How much do the electrons of Xe²⁸⁺ repel?

Xe²⁸⁺ (iron-like xenon) has 26 electrons and a fixed nucleus, with H = Σᵢ(−½∇ᵢ² − 54/rᵢ) + W (continuum, nonrelativistic, atomic units), where W sums 1/rᵢⱼ over 325 pairs. Bound ⟨W⟩ and ⟨Σ1/rᵢ⟩ in an exact ground state, of energy E.

Bounds are rounded outwards (lower ones down, upper ones up). The gap and percentages come from the printed numbers.

The Hartree–Fock determinant [Ar] 3d⁸ ³F gives E ≤ −6793. So for any number t, a lower bound L on H + tW gives, in the ground state, t⟨W⟩ ≥ L − E ≥ L + 6793. Smearing the 26 electrons to Gaussians of width s lowers their repulsion, and their difference from a screening charge (charges q shaped like exp(−r²/a²)) has a positive Coulomb energy. Dropping that square gives Onsager's inequality W ≥ Σᵢu(rᵢ) − D, with u(r) = maxₛ[Σq erf(r/√(a² + s²))/r − 1/(√(2π)s)] and D = ΣΣqq′/√(π(a² + a′²)). That leaves independent electrons, whose lowest levels we add up. At t = 0, (q, a) = (2, 0.029), (6.9, 0.089), (16.9, 0.25) gives D ≤ 1537.94 (the unrounded sum of self-energies near 55.0, 213, 456 and cross terms near 166, 152, 496). At a few radii, with one term for each Gaussian and the smeared electron's self-energy last, adding the terms as rounded:

r | best s | u(r) | screened charge 54 − ru
0.02 | 0.020 | 58 + 84 + 76 − 20 = 198 | 50.0
0.05 | 0.029 | 36.6 + 75.9 + 74.8 − 13.8 = 173.5 | 45.3
0.1 | 0.045 | 19.8 + 58.2 + 71.4 − 8.9 = 140.5 | 40.0
0.2 | 0.077 | 10.0 + 33.9 + 60.9 − 5.2 = 99.6 | 34.1
0.5 | 0.20 | 4.00 + 13.78 + 32.88 − 1.99 = 48.67 | 29.7

Lower bounds on the filled levels of −½∇² − 54/r + u are 1s² −1267.03, 2s² −228.47, 2p⁶ −218.74, 3s² −75.31, 3p⁶ −71.13, 3d⁸ −63.37, so E ≥ −5387.80 − 1537.94 ≥ −6926. That gap, 133 or 2.0% of the upper bound's size, gets divided by t, so t can't be small, while a large t distorts the atom.

The ground state's kinetic energy is |E| (virial theorem), so rescaling it gives the sharper 2|E| − t⟨W⟩ ≤ 2√(|E||L|). As |E| − √(|E||L|) grows with |E| here, 6793 may stand for |E|. The table shows both versions.

t | L | ⟨W⟩, plain | ⟨W⟩, rescaled
−1 | −8424 | ≤ 1631 | ≤ 1544
−0.95 | −8343 | ≤ 1632 | ≤ 1548
−0.7 | −7945 | ≤ 1646 | ≤ 1582
−0.5 | −7639 | ≤ 1692 | ≤ 1643
−0.2 | −7202 | ≤ 2045 | ≤ 2016
0.2 | −6662 | ≥ 655 | ≥ 658
0.5 | −6290 | ≥ 1006 | ≥ 1025
0.7 | −6058 | ≥ 1050 | ≥ 1080
1 | −5738 | ≥ 1055 | ≥ 1099
1.5 | −5305 | ≥ 992 | ≥ 1053
2 | −4985 | ≥ 904 | ≥ 973

At t = −1, the repulsion is gone, and L = −54²(2/2 + 8/8 + 16/18). Hence ⟨W⟩ ≤ 2(6793 − √(6793 × 8424))/(−1) ≤ 1544.

At t = 1, with u and D multiplied by 2, (q, a) = (2.1, 0.032), (7.4, 0.1), (16, 0.38) gives 2D ≤ 2297.27 (the unrounded sum of self-energies near 110, 437, 538 and cross terms near 334, 199, 680) and, per electron, the lower bounds 1s² −1137.85, 2s² −138.92, 2p⁶ −123.13, 3s² −18.04, 3p⁶ −12.98, 3d⁸ −4.26, so H + tW ≥ −3440.36 − 2297.27 ≥ −5738. Hence ⟨W⟩ ≥ 2(6793 − √(6793 × 5738))/1 ≥ 1099.

So 1099 ≤ ⟨W⟩ ≤ 1544, around the determinant's 1458. The width is 31% of that value and 3.3 times the energy gap, and rescaling removed 23% of the plain interval. The virial theorem also gives 54⟨Σ1/rᵢ⟩ = ⟨W⟩ + 2|E|, so ⟨Σ1/rᵢ⟩ is between (1099 + 13586)/54 ≥ 271.9 and (1544 + 13852)/54 ≤ 285.2. The determinant has 2 × 53.48 + 2 × 12.35 + 6 × 12.34 + 2 × 4.68 + 6 × 4.60 + 8 × 4.49 ≈ 278.6, subshell by subshell. The ratio of repulsion to nuclear attraction, ⟨W⟩/(⟨W⟩ + 2|E|), lies between 0.073 and 0.103.